Weighted Anderson clusters for the spin-(½, 2, ½) Heisenberg trimerized chain

Each cell n ∈ ℤ has spins aₙ, bₙ and cₙ of lengths ½, 2 and ½ (ħ = 1), and

H = Σₙ [aₙ·bₙ + bₙ·cₙ − 0.5 cₙ·aₙ₊₁].

Bound the ground-state energy per cell, e, by sharing each coupling among its copies in a finite cluster, equally and then optimally.

Gaps and percentage ranges come from the printed, rounded bounds, and the ranges are rounded outwards (lower ends down, upper ends up).

If the translates of K add up to H, then e is at least K's lowest level. All bounds are verified and rounded outwards. On the consecutive sites b₁, c₁, a₂, b₂ (written b₁…b₂), equal shares give

K = a₂·b₂ + b₁·c₁ − (1/2) c₁·a₂.

For total spin 3, with b₁ + c₁ and b₁ + c₁ + a₂ of lengths (3/2, 1), (3/2, 2), (5/2, 2) or (5/2, 3), the matrix is [[−17/8, √6/2, 0, 0], [√6/2, −57/40, −√6/10, 0], [0, −√6/10, 47/40, √6/2], [0, 0, √6/2, 3/8]]. The lowest sectors of K begin at −(3 + 2√105)/8 ≈ −2.937 for total spin 0 (2 multiplets), −2.958 for 1 (4), −2.998 for 2 (4) and −3.055 for 3 (4). So e ≥ −3.055.

On a₁…b₂, equal shares give

K = (1/2) (a₁·b₁ + a₂·b₂) + b₁·c₁ − (1/2) c₁·a₂.

The lowest sectors of K begin at −2.954 for total spin ½ (6 multiplets), −2.993 for 3/2 (8), −3.0518 for 5/2 (8) and −1.910 for 7/2 (7). So e ≥ −3.0518.

The lowest multiplet has ⟨a₁·b₁⟩ = −1.499 and ⟨a₂·b₂⟩ = −1.486. To first order, moving part of a positive coupling to a copy with a higher mean raises the level. Optimizing and rounding gives

K = 0.1 a₁·b₁ + 0.9 a₂·b₂ + b₁·c₁ − 0.5 c₁·a₂.

The lowest sectors of K begin at −2.951 for total spin ½, −2.990 for 3/2, −3.0494 for 5/2 and −2.815 for 7/2. So e ≥ −3.0494. This cluster's −3.0493 in the table below uses the shares before rounding.

Matrix-product states of bond dimension χ give e ≤ −3.0380 (χ = 2), −3.0428 (χ = 4) and −3.04294 (χ = 8 to 48). For 10 of the 19 clusters tried, picked by their results, the table has the lower bound with equal shares, that level's total spin, and the bound with optimized shares. A gap is the distance to −3.04294 as a fraction of |e| ≈ 3.04294.

cluster | spins | states | equal shares | total spin | gap | optimized | gap | time
b₁…b₂ | 4 | 100 | −3.055 | 3 | 0.40% | −3.055 | 0.40% | 0.01 s
a₁…b₂ | 5 | 200 | −3.0518 | 5/2 | 0.29% | −3.0493 | 0.21% | 0.04 s
a₁…c₂ | 6 | 400 | −3.0512 | 2 | 0.27% | −3.0451 | 0.071% | 0.06 s
b₁…a₃ | 6 | 400 | −3.081 | 2 | 1.3% | −3.0493 | 0.21% | 0.07 s
c₁…b₃ | 6 | 400 | −3.081 | 2 | 1.3% | −3.0493 | 0.21% | 0.07 s
a₁…a₃ | 7 | 800 | −3.081 | 3/2 | 1.3% | −3.0451 | 0.071% | 0.1 s
a₁…b₃ | 8 | 4000 | −3.0478 | 7/2 | 0.16% | −3.0449 | 0.064% | 0.4 s
b₁…c₃ | 8 | 4000 | −3.0478 | 7/2 | 0.16% | −3.0449 | 0.064% | 0.4 s
a₁…c₃ | 9 | 8000 | −3.0474 | 3 | 0.15% | −3.04394 | 0.033% | 0.5 s
a₁…a₄ | 10 | 16000 | −3.068 | 5/2 | 0.82% | −3.04394 | 0.033% | 1 s

So −3.04394 ≤ e ≤ −3.04294. The lower bound comes from the row a₁…c₃, whose shares are listed below. Optimized, a₁…c₂ already beats the −3.0474 of nine spins with equal shares. The cluster b₁…a₃, which cuts a₁·b₁ on the left and a₃·b₃ on the right, leaves an optimized gap of 0.00636, which is 2.9 times the 0.00216 of a₁…c₂, which cuts c₀·a₁ on the left and c₂·a₃ on the right. On b₁…c₃ optimizing gains 0.0029. With the rest kept equal, reweighting aₙ·bₙ and bₙ·cₙ alone recovers 56% of the unrounded gain; cₙ·aₙ₊₁ alone, 5% (separate gains need not add up).

On a₁…c₃, the rounded shares below, listed from left to right, prove e ≥ −3.04394. At the optimum, some state of the lowest level gives all copies of a term one mean. The means are uncertified.

term | copies' means at equal shares | new shares | common mean at the optimum | trial state
aₙ·bₙ | −1.50, −1.49, −1.49 | 0.06, 0.49, 0.45 | −1.494 | −1.495
bₙ·cₙ | −1.49, −1.49, −1.50 | 0.45, 0.49, 0.06 | −1.494 | −1.495
cₙ·aₙ₊₁ | 0.12, 0.12 | −0.25, −0.25 | 0.110 | 0.107

The classical energy is −2.125, so fluctuations deepen it by 43.1 to 43.3%. Linear spin-wave theory gives −2.9737, above [−3.04394, −3.04294].

With coupling J on cₙ·aₙ₊₁, the cluster a₁…b₂ has these rounded best shares. The upper bounds use χ ≤ 16.

J | equal-share bound | shares of aₙ·bₙ | e ≥ | e ≤
−0.25 | −3.0226 | 0.1, 0.9 | −3.0220 | −3.0187
−0.75 | −3.087 | 0.1, 0.9 | −3.0815 | −3.0719
−1 | −3.126 | 0.1, 0.9 | −3.118 | −3.104
−1.5 | −3.213 | 0.1, 0.9 | −3.199 | −3.180